Ising model on the NbO net, with J₁, J₂, J₃, J₄, J₄′ and h

The infinite NbO net consists of the integer points (x, y, z) with one or two odd coordinates, with metric R² = x² + y² + z². Each site has a spin σ = ±1, and H = Σ J σᵢσⱼ − Σ h σᵢ, counting each pair once, with couplings labelled by symmetry class.

class | R² | example | pairs per site
1 | 1 | (1,0,0) to (1,1,0) | 2
2 | 2 | (1,0,0) to (0,1,0) | 4
3 | 3 | (1,1,0) to (0,0,1) | 4
4 | 4 | (0,1,0) to (2,1,0), a site at its midpoint | 2
4′ | 4 | (−1,0,0) to (1,0,0), no site at its midpoint | 1

Bound the ground-state energy per site, E₀, for (J₁, J₂, J₃, J₄, J₄′, h) = (10, 4, 1, 1, 1, 3), (6, 6, 1, 5, −6, 54) and (10, 11, 5, 3, −10, 42).

With spatial averages M = ⟨σ⟩ and C = ⟨σᵢσⱼ⟩, the energy per site is E = 2J₁C₁ + 4J₂C₂ + 4J₃C₃ + 2J₄C₄ + J₄′C₄′ − hM. An inequality that holds in every state of a small cluster can be averaged over all the cluster's symmetry images. That makes it a linear constraint on these moments in any configuration, periodic or not. Below, a, b, c, … are the values on a cluster's sites, in order, and brackets give the classes of their pairs. Each step adds a constraint that the last optimum violates, and minimizes E again. The steps were picked from a wider search, with the final certificate known.

For (10, 4, 1, 1, 1, 3), E = −3M + 20C₁ + 16C₂ + 4C₃ + 2C₄ + C₄′. Term by term, E ≥ −46 at the moments (M, C₁, C₂, C₃, C₄, C₄′) = (1, −1, −1, −1, −1, −1).
On the pair a (1,1,0), b (0,0,1) [in class 3], L₁ = ⟨(1−a)(1−b)⟩ = 1 − 2M + C₃ ≥ 0. It was −2 at the last optimum; now linear programming gives E ≥ −43 at (0, −1, −1, −1, −1, −1).
On the right triangle a (1,0,0), b (0,1,0), c (1,1,0) [ac, bc in class 1; ab in 2], ⟨(a+b+c)²⟩ = 3 + 4C₁ + 2C₂ ≥ 1, as the sum is odd, so L₂ = 1 + 2C₁ + C₂ ≥ 0. It was −2; now E ≥ −23 at (0, 0, −1, −1, −1, −1).
On (−1,0,0), (1,0,0), (0,1,0) [ac, bc in 2; ab in 4′], (a+b+c)² ≥ 1 gives L₃ = 1 + 2C₂ + C₄′ ≥ 0. It was −2; now E ≥ −21 at (0, 0, −1, −1, −1, 1).
On a (1,0,0), b (0,1,0), c (1,1,0), d (0,0,1), e (1,0,1) [ac, ae, bc, de in 1; ab, ad, bd, ce in 2; be, cd in 3], ⟨(a+b+c+d+e)²⟩ = 5 + 8C₁ + 8C₂ + 4C₃ ≥ 1, so L₄ = 1 + 2C₁ + 2C₂ + C₃ ≥ 0. It was −2; now E ≥ −16 at (1, 0, −1, 1, −1, 1).
On the centred square a (1,0,0), b (0,1,0), c (1,1,0), d (2,1,0), e (1,2,0) [ac, bc, cd, ce in 1; ab, ad, be, de in 2; ae, bd in 4], ⟨(a+b+2c+d+e−1)²⟩ = 9 − 12M + 16C₁ + 8C₂ + 4C₄ ≥ 1, so L₅ = 2 − 3M + 4C₁ + 2C₂ + C₄ ≥ 0. It was −4; now E ≥ −12 at (−1/3, −1/2, 0, 0, −1, −1).
On the sites of L₅, ⟨(a+b+c+d+e)²⟩ = 5 + 8C₁ + 8C₂ + 4C₄ ≥ 1, so L₆ = 1 + 2C₁ + 2C₂ + C₄ ≥ 0. It was −1; now E ≥ −11 at (0, −1/2, 0, 0, 0, −1).
The certificate is E + 11 = 3L₂ + (1/2)L₃ + 4L₄ + L₅ + L₆ + (1/2)(1 + C₄′), in which no term is negative. From above, a search of periodic cells suggests σ = −1 only at (1,0,0), (0,1,0), (3,1,0), (1,2,0), (0,0,1), (2,0,1), (2,1,1), (1,2,1), (0,3,1), (0,1,2), (1,1,2), (1,0,3), with periods (2,2,2), (2,−2,2), (−2,2,2) (24-site cell). Per cell 36 of 48, 48 of 96, 48 of 96, 24 of 48 and 24 of 24 pairs are antiparallel, which matches the optimum, so E₀ = −11.
Relative to the ordering energy (a uniformly random configuration’s energy minus this one’s), 11, the gap went 318%, 291%, 109%, 91%, 45%, 9.1%, 0, and dropping one constraint reopens it to 27% (L₂), 9.1% (L₃), 55% (L₄), 14% (L₅) or 9.1% (L₆). For general couplings the multipliers are (3J₁ − 12J₃ − 6J₄ − h)/3 on L₂, (12J₂ + h − 3J₁ − 12J₃ − 6J₄)/6 on L₃, 4J₃ on L₄, h/3 on L₅, (6J₄ − h)/3 on L₆ and (3J₁ − 12J₂ + 12J₃ + 6J₄ + 6J₄′ − h)/6 on (1 + C₄′). Varying h alone, the proof holds for 0 ≤ h ≤ 6.

For (6, 6, 1, 5, −6, 54), E = −54M + 12C₁ + 24C₂ + 4C₃ + 10C₄ − 6C₄′. With L₁ to L₆, E ≥ −78 at (1, 1, −1, 1, −1, 1).
On (1,0,0), (0,1,0) [in class 2], L₇ = ⟨(1−a)(1−b)⟩ = 1 − 2M + C₂ ≥ 0. It was −2; now E ≥ −42 at (1, 0, 1, 1, −1, 1).
On (0,1,0), (2,1,0) [in class 4], L₈ = ⟨(1−a)(1−b)⟩ = 1 − 2M + C₄ ≥ 0. It was −2; now E ≥ −110/3 at (1/3, 0, −1/3, −1/3, −1/3, 1).
On a (1,0,0), b (0,1,0), c (1,1,0), d (2,1,0) [ac, bc, cd in 1; ab, ad in 2; bd in 4], ⟨(a+b+c+d−1)²⟩ = 5 − 8M + 6C₁ + 4C₂ + 2C₄ ≥ 1, so L₉ = 2 − 4M + 3C₁ + 2C₂ + C₄ ≥ 0. It was −1/3; now E ≥ −36 at (2/7, 1/7, −3/7, −3/7, −3/7, 1).
On (0,1,0), (2,1,0), (1,0,1) [ac, bc in 3; ab in 4], (a+b+c)² ≥ 1 gives L₁₀ = 1 + 2C₃ + C₄ ≥ 0. It was −2/7; now E ≥ −248/7 at (2/7, 1/7, −3/7, −2/7, −3/7, 1).
On the square a (1,0,0), b (0,1,0), c (2,1,0), d (1,2,0) [ab, ac, bd, cd in 2; ad, bc in 4], ⟨(a+b+c+d−1)²⟩ = 5 − 8M + 8C₂ + 4C₄ ≥ 1, so L₁₁ = 1 − 2M + 2C₂ + C₄ ≥ 0. It was −6/7; now E ≥ −33 at (1/2, 0, 0, 0, 0, 1).
On the sites of L₅, ⟨(a+b+c+d+e−2)²⟩ = 9 − 20M + 8C₁ + 8C₂ + 4C₄ ≥ 1, so L₁₂ = 2 − 5M + 2C₁ + 2C₂ + C₄ ≥ 0. It was −1/2; now E ≥ −30 at (1/2, 1/4, 0, 0, 0, 1).
On a (1,0,0), b (0,1,0), c (2,1,0), d (1,2,0), e (1,0,1), f (0,1,1), g (2,1,1), add these lines, whose means follow the arrows:
  −3(f + g) − 6(a + b + c + d + e) → −36M
  3(bf + cg) + 2ae → 8C₁
  2(ab + ac + bd + cd) + ef + eg → 10C₂
  2(be + ce) + af + ag + df + dg → 8C₃
  2(ad + bc) → 4C₄
  −4fg → −4C₄′
  2de − (bg + cf) → 0, in a further class 5, with R² = 5
Over 2⁷ states the least sum is −18, so L₁₃ = 9 − 18M + 4C₁ + 5C₂ + 4C₃ + 2C₄ − 2C₄′ ≥ 0. It was −1; now E ≥ −29 at (1/2, 1/4, 0, 1/4, 0, 1).
The certificate is E + 29 = 4L₇ + (1/2)L₈ + (7/2)L₁₁ + 4L₁₂ + L₁₃ + 4(1 − C₄′). Take σ = −1 only at (2,1,0), (3,1,0), (2,3,0), (0,0,1), (1,0,1), (1,2,1), (3,1,2), (1,2,2), (3,2,2), (0,0,3), (0,3,3), (2,3,3), with periods (4,0,0), (0,4,0), (0,0,4) (48-site cell). Per cell 36 of 96, 96 of 192, 72 of 192, 48 of 96 and 0 of 48 pairs are antiparallel, which matches the optimum, so E₀ = −29.
Relative to the ordering energy, 29, the gap went 169%, 45%, 26%, 24%, 22%, 14%, 3.4%, 0, and dropping one constraint reopens it to 11% (L₇), 3.4% (L₈), 14% (L₁₁), 6.9% (L₁₂) or 3.4% (L₁₃). As M = 1/2 − (1/2)L₇ − (1/4)L₈ + (1/4)L₁₁, any configuration within ε of E₀ has 1/2 − (1/2)ε ≤ M ≤ 1/2 + (1/14)ε.

For (10, 11, 5, 3, −10, 42), E = −42M + 20C₁ + 44C₂ + 20C₃ + 6C₄ − 10C₄′. With L₁ to L₁₃, E ≥ −48 at (0, 1, −1, −1, 1, 1).
On (1,0,0), (0,1,0), (0,0,1) [all pairs in class 2], (a+b+c)² ≥ 1 gives L₁₄ = 1 + 3C₂ ≥ 0. It was −2; now E ≥ −1378/33 at (7/33, 4/33, −1/3, −19/33, 5/33, 1).
On the octahedron a (1,0,0), b (0,1,0), c (1,1,0), d (0,0,1), e (1,0,1), f (0,1,1) [ac, ae, bc, bf, de, df in 1; ab, ad, bd, ce, cf, ef in 2; af, be, cd in 3], ⟨(a+b+c+d+e+f−1)²⟩ = 7 − 12M + 12C₁ + 12C₂ + 6C₃ ≥ 1, so L₁₅ = 1 − 2M + 2C₁ + 2C₂ + C₃ ≥ 0. It was −14/33; now E ≥ −340/9 at (2/9, 1/3, −1/3, −5/9, 1/9, 1).
On a (1,0,−1), b (1,0,0), c (0,1,0), d (1,1,0), e (2,1,0), f (1,0,1), add:
  −(b + d) − 2(a + c + e + f) → −10M
  −bd → −C₁
  ad + bc + be + df → 4C₂
  ac + ae + cf + ef → 4C₃
  af + ce → 2C₄
Over 2⁶ states the least sum is −5, so L₁₆ = 5 − 10M − C₁ + 4C₂ + 4C₃ + 2C₄ ≥ 0. It was −8/9; now E ≥ −2500/69 at (10/69, 5/23, −1/3, −11/23, −1/23, 1).
On the sites of L₁₃, add:
  −(f + g) − 2(a + b + c + d + e) → −12M
  3(bf + cg) + 2ae → 8C₁
  2(ab + ac + bd + cd) + ef + eg → 10C₂
  2(be + ce) + af + ag + df + dg → 8C₃
  2(ad + bc) → 4C₄
  −4fg → −4C₄′
  2de − (bg + cf) → 0, in class 5
Over 2⁷ states the least sum is −10, so L₁₇ = 5 − 6M + 4C₁ + 5C₂ + 4C₃ + 2C₄ − 2C₄′ ≥ 0. It was −2/3; now E ≥ −2450/69 at (19/69, 17/69, −1/3, −19/69, 5/23, 1).
On a cluster of 13 sites, optimized weights (not listed), checked on all 2¹³ states, give L₁₈ = 10 − 19M + 6C₁ + 9C₂ + 8C₃ + 4C₄ − 2C₄′ ≥ 0. It was −2/23; now E ≥ −958/27 at (7/27, 7/27, −1/3, −1/3, 7/27, 1).
The certificate is E + 958/27 = (133/27)L₁₄ + 8L₁₅ + (40/27)L₁₆ + (25/27)L₁₇ + (8/27)L₁₈ + (68/9)(1 − C₄′). Take σ = −1 only at (0,0,−1), (0,1,−1), (0,−1,0), (0,1,0), (0,3,0), (0,−1,1), (0,0,1), (0,1,1), (1,2,2), (0,0,3), with periods (2,0,0), (1,3,3), (1,3,−3) (27-site cell). Per cell 20 of 54, 72 of 108, 72 of 108, 20 of 54 and 0 of 27 pairs are antiparallel, which matches the optimum, so E₀ = −958/27.
Relative to the ordering energy, 958/27, the gap went 35%, 18%, 6.5%, 2.1%, 0.073%, 0, and dropping one constraint reopens it to 23% (L₁₄), 11% (L₁₅), 1.2% (L₁₆), 1.1% (L₁₇) or 0.073% (L₁₈). The simpler choice of σ = −1 only at (0,0,1), (1,0,1), (0,0,3), (0,1,3), with periods (2,0,0), (0,2,0), (0,0,4) (12-site cell) has moments (1/3, 1/3, −1/3, −1/3, 2/3, 1), so the certificate's nonzero terms are L₁₇ = 2/3 and L₁₈ = 2/3, and it lies (25/27)·(2/3) + (8/27)·(2/3) = 22/27 above the lower bound.

The searches whose results were kept took 2 s.